The second heavy-hole miniband of a GaAs/AlGaAs superlattice with four layers in 5 nm

At zero in-plane momentum, a heavy hole's envelope u(z) has H = −(d/dz) p (d/dz) + V, with p = (38.1/m) meV nm² for a relative mass m. These model layers repeat without end:

layer | material | d (nm) | V (meV) | m
1 | Al0.4Ga0.6As | 0.5 | 200 | 0.39
2 | GaAs | 1.5 | 0 | 0.35
3 | Al0.4Ga0.6As | 1.5 | 200 | 0.39
4 | Al0.1Ga0.9As | 1.5 | 50 | 0.36

Enclose miniband 2 for all Bloch vectors, in meV.

All bounds are rounded outwards (lower ones down, upper ones up). Widths, gaps and percentages come from the printed bounds.

A free (Neumann) cut lets u jump, so it can only lower the levels. A hard (Dirichlet) one forces u = 0, and can only raise them. Neither leaves any dependence on the Bloch vector. Cutting all four interfaces leaves boxes with levels V + p(jπ/d)², from j = 0 if free and j = 1 if hard. Here p ≈ 97.69, 108.86, 97.69, 105.83 and pπ²/d² ≈ 3857, 477.5, 428.5, 464.2. Rounded outwards, the free levels start 0, 50, 200 and the hard ones 478, 515, 629.

Cutting through the middles of layers 1 and 3 leaves two wells.

between layers | lowest free levels ≥ | lowest hard levels ≤
1 and 3 | 64.0, 303.3 | 188.0, 730.3
3 and 1 | 100.3, 315.3 | 230.0, 751.5

Sorted, these put miniband 2 in [100.3, 230.0] and miniband 3 above 303.3, which proves a gap between them.

Each level is certified by a count. A layer's solution with end values u and w gives ⟨H − E⟩ = a(u² + w²) − 2buw, where q = √(|E − V|/p), a = pq cot qd and b = pq/sin qd (hyperbolic if E < V). Adding these forms gives an exact Schur complement, a cyclic matrix in which neighbouring interfaces couple by −b (the last by +b if u is antiperiodic). So the levels below E number Σ ⌊qd/π⌋, over layers with E > V, plus that matrix's negative pivots (Wittrick–Williams).

By Floquet theory the bottom of miniband 2 is the second antiperiodic level. At E = 152, with p and q unrounded in the later columns:

layer | E − V | q | qd | a | b
1 | −48 | 0.7010 | 0.350 | 203.320 | 191.441
2 | 152 | 1.1817 | 1.772 | −26.302 | 131.294
3 | −48 | 0.7010 | 1.051 | 87.527 | 54.514
4 | 102 | 0.9817 | 1.473 | 10.237 | 104.402

From the interface before layer 1, the diagonal is 213.557, 177.018, 61.225, 97.764 and the corner entry 104.402. These rounded entries have pivots 214, 5.4, −3129, 0.15, of the same signs as the exact ones, so the count is 0 + 1 = 1 and the bottom is above 152.

The top of miniband 2 is the second periodic level. At E = 211.7:

layer | E − V | q | qd | a | b
1 | 11.7 | 0.3461 | 0.173 | 193.43 | 196.36
2 | 211.7 | 1.3945 | 2.092 | −87.12 | 175.03
3 | 11.7 | 0.3461 | 0.519 | 59.17 | 68.15
4 | 161.7 | 1.2361 | 1.854 | −38.09 | 136.25

From the interface before layer 1, the diagonal is 155.34, 106.31, −27.95, 21.08 and the corner entry −136.25. These rounded entries have pivots 155, −142, 188, −0.16, of the same signs as the exact ones, so the count is 0 + 2 = 2 and the top is below 211.7.

Bisecting on the same count gives the levels for each choice of cut:

cut at | bottom ≥ | top ≤ | excess over the last row's width | time
every interface | 50 | 515 | 680% | –
every barrier | 100.3 | 230.0 | 118% | 0.2 s
middle of layer 1 only | 114.4 | 213.3 | 66% | 58 ms on average
middle of layer 2 only | 106 | 307 | 237% | –
middle of layer 3 only | 150.3 | 212.4 | 4.2% | –
middle of layer 4 only | 139 | 307 | 182% | –
no cut | 152.05 | 211.66 | – | 22 ms

The free cut in layer 1 loses about 38 at the bottom. Adding γu² just after it and subtracting γu² just before it changes nothing in the uncut crystal, but makes the bound 148.16 at γ = −150, 152.05 at γ = −290 and 149.55 at γ = −580 meV nm. These γ are chosen from the uncut crystal's edge state, as about half, once and twice its p(du/dz)/u ≈ −292 there.

With no cut, the bottom is also at most 152.06 and the top at least 211.65, so the width lies in [59.59, 59.61]. Miniband 1 ends in [97.57, 97.58], so the gap below lies in [54.47, 54.49]. Miniband 3 starts in [309.19, 309.20], so the gap above lies in [97.53, 97.55].